How many s, p, d and f electrons does Pa⁴⁸⁺ have?

Pa⁴⁸⁺ (technetium-like protactinium) has 43 electrons and a fixed nucleus, with H = Σᵢ(−½∇ᵢ² − 91/rᵢ) + W (continuum, nonrelativistic, atomic units), where W sums 1/rᵢⱼ over 903 pairs. Let n count the electrons with orbital angular momentum l. Bound ⟨n⟩ in an exact ground state, of energy E.

Bounds are rounded outwards (lower ones down, upper ones up). The gap and percentages come from the printed numbers.

The Hartree–Fock determinant [Kr] 4d⁷ ⁴F gives E ≤ −23434. So for any number t, a lower bound L on H + tn gives, in the ground state, t⟨n⟩ ≥ L − E ≥ L + 23434. Smearing the 43 electrons to Gaussians of width s lowers their repulsion, and their difference from a screening charge (charges q shaped like exp(−r²/a²)) has a positive Coulomb energy. Dropping that square gives Onsager's inequality W ≥ Σᵢu(rᵢ) − D, with u(r) = maxₛ[Σq erf(r/√(a² + s²))/r − 1/(√(2π)s)] and D = ΣΣqq′/√(π(a² + a′²)). That leaves independent electrons, whose lowest levels we add up. At t = 0, (q, a) = (1.7, 0.016), (5.5, 0.044), (16.3, 0.11), (19.6, 0.28) gives D ≤ 4979.31 (the unrounded sum of self-energies near 72.1, 274, 964, 547 and cross terms near 225, 281, 134, 854, 429, 1198). At a few radii, with one term for each Gaussian and the smeared electron's self-energy last, adding the terms as rounded:

r | best s | u(r) | screened charge 91 − ru
0.01 | 0.011 | 91 + 135 + 166 + 79 − 36 = 435 | 86.7
0.02 | 0.014 | 69 + 126 + 164 + 79 − 28 = 410 | 82.8
0.05 | 0.023 | 33.6 + 93.0 + 153.5 + 77.9 − 17.3 = 340.7 | 74.0
0.1 | 0.037 | 17.0 + 54.2 + 126.6 + 75.2 − 10.8 = 262.2 | 64.8
0.2 | 0.066 | 8.5 + 27.5 + 79.3 + 66.1 − 6.0 = 175.4 | 55.9
0.5 | 0.18 | 3.40 + 11.00 + 32.57 + 37.88 − 2.22 = 82.63 | 49.7
1 | 0.43 | 1.70 + 5.49 + 16.28 + 19.49 − 0.93 = 42.03 | 49.0

Lower bounds on the filled levels of −½∇² − 91/r + u are 1s² −3722.79, 2s² −720.58, 2p⁶ −701.41, 3s² −244.62, 3p⁶ −235.29, 3d¹⁰ −217.67, 4s² −113.68, 4p⁶ −109.35, 4d⁷ −101.45, so E ≥ −18766.49 − 4979.31 ≥ −23746. That gap, 312 or 1.3% of the upper bound's size, gets divided by t, so t can't be small, while a large t distorts the atom.

The term tn shifts every level of one l by t, so t > 0 bounds the count from below and t < 0 from above. Each time the screening is refitted and the levels are refilled. An l that the determinant leaves empty is only lowered. The table has the best t of a round series, and, if that gives information, a smaller and a larger one.

l | t | L | count
s | 100 | −23122 | ≥ 3.1
s | 200 | −22624 | ≥ 4.0
s | 500 | −21424 | ≥ 4.0
s | −30 | −23986 | ≤ 18.4
s | −70 | −24391 | ≤ 13.7
s | −150 | −25815 | ≤ 15.9
p | 70 | −22829 | ≥ 8.6
p | 150 | −21892 | ≥ 10.2
p | 300 | −20991 | ≥ 8.1
p | −30 | −24286 | ≤ 28.4
p | −70 | −25194 | ≤ 25.2
p | −150 | −27339 | ≤ 26.1
d | 50 | −23176 | ≥ 5.1
d | 100 | −22676 | ≥ 7.5
d | 200 | −22248 | ≥ 5.9
d | −70 | −25210 | ≤ 25.4
d | −150 | −27210 | ≤ 25.2
d | −300 | −31765 | ≤ 27.8
f | −70 | −24534 | ≤ 15.8
f | −150 | −25734 | ≤ 15.4
f | −300 | −29825 | ≤ 21.4

With the s levels lowered by 70, (q, a) = (1.7, 0.016), (6.9, 0.048), (19, 0.13), (14.7, 0.35) gives D ≤ 4677.80 and, per electron, the lower bounds 1s² −3804.48, 2s² −800.04, 2p⁶ −711.21, 3s² −321.62, 3p⁶ −242.50, 3d¹⁰ −225.34, 4s² −188.30, 5s² −137.96, 6s² −114.29, 4p⁶ −114.06, 4d³ −106.36, so H + tn ≥ −19712.48 − 4677.80 ≥ −24391. Compared with t = 0, the filling has 2 more in 5s and 2 more in 6s, with 4 fewer in 4d. Hence the s count is ≤ (−24391 + 23434)/(−70) ≤ 13.7.

With the p levels lowered by 70, (q, a) = (2, 0.017), (6.5, 0.049), (19.7, 0.13), (14.4, 0.41) gives D ≤ 4571.73 and, per electron, the lower bounds 1s² −3736.23, 2p⁶ −784.46, 2s² −733.34, 3p⁶ −315.53, 3s² −254.63, 3d¹⁰ −228.51, 4p⁶ −185.94, 5p⁶ −136.46, 4s² −120.14, 6p −113.27, so H + tn ≥ −20621.39 − 4571.73 ≥ −25194. Compared with t = 0, the filling has 6 more in 5p and 1 more in 6p, with 7 fewer in 4d. Hence the p count is ≤ (−25194 + 23434)/(−70) ≤ 25.2.

With the d levels lowered by 150, (q, a) = (2, 0.017), (8.3, 0.055), (18.8, 0.14), (13.6, 0.37) gives D ≤ 4749.59 and, per electron, the lower bounds 1s² −3732.00, 2s² −727.33, 2p⁶ −708.48, 3d¹⁰ −373.44, 4d¹⁰ −255.33, 3s² −250.07, 3p⁶ −240.89, 5d⁵ −211.38, so H + tn ≥ −22459.62 − 4749.59 ≥ −27210. Compared with t = 0, the filling has 3 more in 4d and 5 more in 5d, with 2 fewer in 4s and 6 fewer in 4p. Hence the d count is ≤ (−27210 + 23434)/(−150) ≤ 25.2.

Taking the best rows, and that each count lies between 0 and 43:

l | determinant | certified
s | 2 + 2 + 2 + 2 | 4.0 to 13.7
p | 6 + 6 + 6 | 10.2 to 25.2
d | 10 + 7 | 7.5 to 25.2
f | 0 | 0.0 to 15.4

The lower bounds account for 21.7 of the 43 electrons, or 50%. The table shows a positive mean count for s, p and d, and leaves that open for f.